Low levels of the attractive Hellmann potential in two dimensions, bounded by tangent power laws

In the continuum in two dimensions, H = −½∇² + V(r) in atomic units, with V(r) = −(1 + e^(−2r))/r. A level (n,ℓ) has n radial nodes and angular momentum ℓ. Bound (0,0), (0,1), (1,1), (0,3), (2,0), (1,2), (2,1) and (1,3), with errors relative to each level's binding energy.

Bounds are rounded outwards (lower ones down, upper ones up). Errors and gaps come from the printed numbers.

Here V′ = 1/r² + (1 + 2r)e^(−2r)/r² is positive, and V″ = −2/r³ − 2(1 + 2r + 2r²)e^(−2r)/r³. If V is a convex function of h(r), each tangent c + a h lies below V and bounds every level from below, by min–max. Concavity gives upper bounds. Any contact radius t is valid. The tables round the best t, and give the tangent's a and c, the level in the potential a h, and the bound that results. Errors are measured from the middle of the node count's intervals, in the last table.

For h = −1/r, rV″ + 2V′ = −4e^(−2r) is negative, so V is concave in h. Then a = 1 + (1 + 2t)e^(−2t) and c = 2e^(−2t). The Coulomb levels give E ≤ c − 0.5a²/N², with N = n + ℓ + 0.5. This is best where t³V′ = t + (t + 2t²)e^(−2t) equals N².
level | N | t | a | c | level of a h | upper | error
(0,0) | 0.5 | 0.127 | 1.9727 | 1.551 | −7.783 | −6.23 | 2.7%
(0,1) | 1.5 | 2.1 | 1.078 | 0.0300 | −0.2582 | −0.228 | 13%
(1,1) | 2.5 | 6.2 | 1.00006 | 0.00001 | −0.08001 | −0.0800 | 9.0%
(0,3) | 3.5 | 12.2 | 1.000000 | 5×10⁻¹¹ | −0.04081633 | −0.0408163 | 0.0055%
(2,0) | 2.5 | 6.2 | 1.00006 | 0.00001 | −0.08001 | −0.0800 | 19%
(1,2) | 3.5 | 12.2 | 1.0000 | 5×10⁻¹¹ | −0.040816 | −0.04081 | 0.37%
(2,1) | 3.5 | 12.3 | 1.000 | 4×10⁻¹¹ | −0.04082 | −0.0408 | 6.4%
(1,3) | 4.5 | 20 | 1.000000 | 8×10⁻¹⁸ | −0.02469136 | −0.0246913 | 0.0065%

For h = −1/r^(3/2), rV″ + 5V′/2 = 0.5/r² + (0.5/r² + 1/r − 4)e^(−2r) is positive, so V is convex in h. Then a = 2√t/3 + 2√t (1 + 2t)e^(−2t)/3 and c = (4t − 1)e^(−2t)/(3t) − 1/(3t). By scaling, E ≥ c + 0.5ε(2a)⁴, where ε is a node-count bound for −∇² − 1/r^(3/2).
level | ε | t | a | c | level of a h | lower | error
(0,0) | −88.35 | 0.053 | 0.3062 | −10.75 | −6.21 | −17.0 | 165%
(0,1) | −0.017801 | 1.51 | 0.9799 | −0.1665 | −0.1313 | −0.298 | 13%
(1,1) | −0.0017443 | 3.9 | 1.3213 | −0.08496 | −0.04253 | −0.1275 | 45%
(0,3) | −0.000074616 | 11.2 | 2.231 | −0.02976 | −0.01479 | −0.0446 | 9.3%
(2,0) | −0.0097427 | 2 | 1.029 | −0.1453 | −0.0874 | −0.233 | 135%
(1,2) | −0.00014243 | 9 | 2.000 | −0.03704 | −0.01823 | −0.0553 | 35%
(2,1) | −0.00034461 | 6.7 | 1.7257 | −0.04975 | −0.02445 | −0.0742 | 70%
(1,3) | −0.00002495 | 16.2 | 2.6833 | −0.02058 | −0.01035 | −0.0310 | 26%

From below, V ≥ −2/r gives E ≥ −2/N²: −8.00 for (0,0), −0.889 for (0,1), −0.320 for (1,1), −0.164 for (0,3), −0.320 for (2,0), −0.164 for (1,2), −0.164 for (2,1) and −0.0988 for (1,3).

A validated node count gives the true levels. They are shown with the gap between the best bounds above, the uncertified mean radius, and the local power 1 + rV″/V′ there:
level | E between | envelope gap | ⟨r⟩ | power
(0,0) | −6.405 and −6.404 | 28% | 0.258 | −1.08
(0,1) | −0.2631 and −0.2630 | 27% | 2.49 | −1.16
(1,1) | −0.08789 and −0.08788 | 54% | 8.17 | −1.00
(0,3) | −0.04081854 and −0.04081852 | 9.3% | 14.0 | −1.00
(2,0) | −0.09902 and −0.09901 | 155% | 7.71 | −1.00
(1,2) | −0.040961 and −0.040960 | 35% | 16.4 | −1.00
(2,1) | −0.04360 and −0.04359 | 77% | 16.8 | −1.00
(1,3) | −0.02469291 and −0.02469290 | 26% | 26.0 | −1.00

Of the seven steps between these levels in order of energy, the envelopes prove (0,0) < (0,1), (1,1) < (2,1) and (0,3) < (1,3).